Diffusion coefficient of an exclusion process whose hops depend on four neighbours

Each site of an infinite chain is empty (0) or holds a particle (1). Strings of adjacent sites change at these rates:
001000 ⇌ 000100: 1 both ways
001010 ⇌ 000110: 1 both ways
001011 ⇌ 000111: 1 both ways
011000 ⇌ 010100: 1 both ways
011001 ⇌ 010101: 1 both ways
101001 ⇌ 100101: 2 both ways
101010 ⇌ 100110: 1 both ways
101011 ⇌ 100111: 1 both ways
111000 ⇌ 110100: 1 both ways
111001 ⇌ 110101: 1 both ways
111011 ⇌ 110111: 1 both ways
In equilibrium the sites are independent, and 0, 1 have probabilities 2/3, 1/3. Particles are conserved, so there is no gap: if nothing else is conserved, hydrodynamics predicts that a wave of small wave number k relaxes at the rate Dk². Bound the Green–Kubo coefficient D.

Bounds are rounded outwards (lower ones down, upper ones up). Percentages come from the printed bounds, and the one after “at least” is rounded down.

The density is 1/3, and the particle number's variance per site is χ = 2/9. By the Varadhan–Spohn formula, Dχ is the infimum of ΣPc(d + δG)². The sum is over the forward moves, of probability P, rate c and particle displacement d, and δG is the change in any weighted count G of local patterns. G = 0 gives Dχ ≤ (32/729) + (16/729) + (8/729) + (16/729) + (8/729) + (8/729)(2) + (8/729) + (4/729) + (8/729) + (4/729) + (2/729) = 122/729, so D ≤ 61/81.

Upper bounds. Let N count a pattern, with * for any site. Scaling one count optimally removes b²/A, where b = ΣPc·d·δG and A = ΣPc·δG². For G = N(1*11) − N(11*1), the flux Pc splits by (d, δG) as (1, −1): 320/6561, (1, 0): 74/729, (1, 1): 32/2187, (1, 2): 16/6561. The distinct gains from a pattern of up to 5 sites that contains no 0, alone or less its mirror image:
G | b | A | D ≤
N(1*11) | −32/2187 | 248/6561 | 0.7276
N(1**11) | 8/6561 | 0.05893 | 0.7530
N(1*111) | −8/2187 | 32/2187 | 0.7490
N(1*11) − N(11*1) | −64/2187 | 160/2187 | 0.7005
N(1**11) − N(11**1) | 16/6561 | 0.07018 | 0.7528
N(1*111) − N(111*1) | −16/2187 | 0.02953 | 0.7450
Together, N(1*11) − N(11*1), N(1*111) − N(111*1) and N(1**11) − N(11**1) have A = [[4320,1440,−768], [1440,1744,1008], [−768,1008,4144]]/59049 and b = (−64/2187, −16/2187, 16/6561). The weights −A⁻¹b = (0.495, −0.226, 72/643) remove b·A⁻¹b, and give D ≤ 0.6966.

Lower bounds. Take other reversible rates a, of either sign, on the same moves, such that forward minus backward rates in a window equal h(window less its last site) − h(window less its first). Then ΣPa·δG = 0 for every G, and Cauchy–Schwarz gives Dχ ≥ (ΣPad)²/Σ(Pa²/c).
With each rule padded to 8 sites, take a = 1 for 00010100→00001100, 1 for 10010100→10001100, 1 for 00110000→00101000, 1 for 00110001→00101001, 1 for 00110010→00101010, −1 for 10110011→10101011, 1 for 01010100→01001100, −1 for 11010101→11001101, −1 for 11010110→11001110, −1 for 11010111→11001111, −1 for 01110011→01101011, −1 for 11110011→11101011, and otherwise 0. Then h = [***11**] − [***11*1] − [***111*] + [***1111] − [**1*1**] + [**1*1*1] + [**1*11*] − [**1*111] + [**11***] − [**11*1*] − [**111**] + [**1111*] + [*1*1*1*] − [*1*1*11] − [*1*11**] + [*1*11*1] + [*11**11] + [*11*1**] − [*11*1*1] − [*11*11*] − [*111***] + [*1111**] + [1*1*1**] − [1*1*11*] − [1*11***] + [1*11*1*] + [11**11*] − [11*1*1*] − [111*1**] + [1111***], where brackets test a pattern. So Dχ ≥ (8/243)²/(296/6561), and D ≥ 4/37.

Optimizing over all patterns, or all such rates, within a window:
sites | independent choices of a | D ≥ | D ≤ | seconds
2 | – | – | 0.7531 | <0.01
3 | – | – | 0.7531 | <0.01
4 | – | – | 0.7005 | <0.01
5 | – | – | 0.6966 | 0.01
6 | 1 | none | 0.5739 | 0.03
7 | – | – | 0.5176 | 0.09
8 | 2 | 0.1084 | 0.4977 | 0.5
10 | 6 | 0.1120 | – | 1

So 0.1120 ≤ D ≤ 0.4977, a width of 77% of the upper bound. The uncorrelated estimate G = 0 is too high by at least 51%. With the same rates at other densities (a on 8 sites, G on 7):
density | bound from G = 0 | D ≥ | D ≤
1/19 | 0.9103 | 0.8819 | 0.8890
1/7 | 0.8151 | 0.6212 | 0.7053
3/5 | 0.7504 | 0.3024 | 0.5977
9/11 | 0.7910 | 0.2749 | 0.7332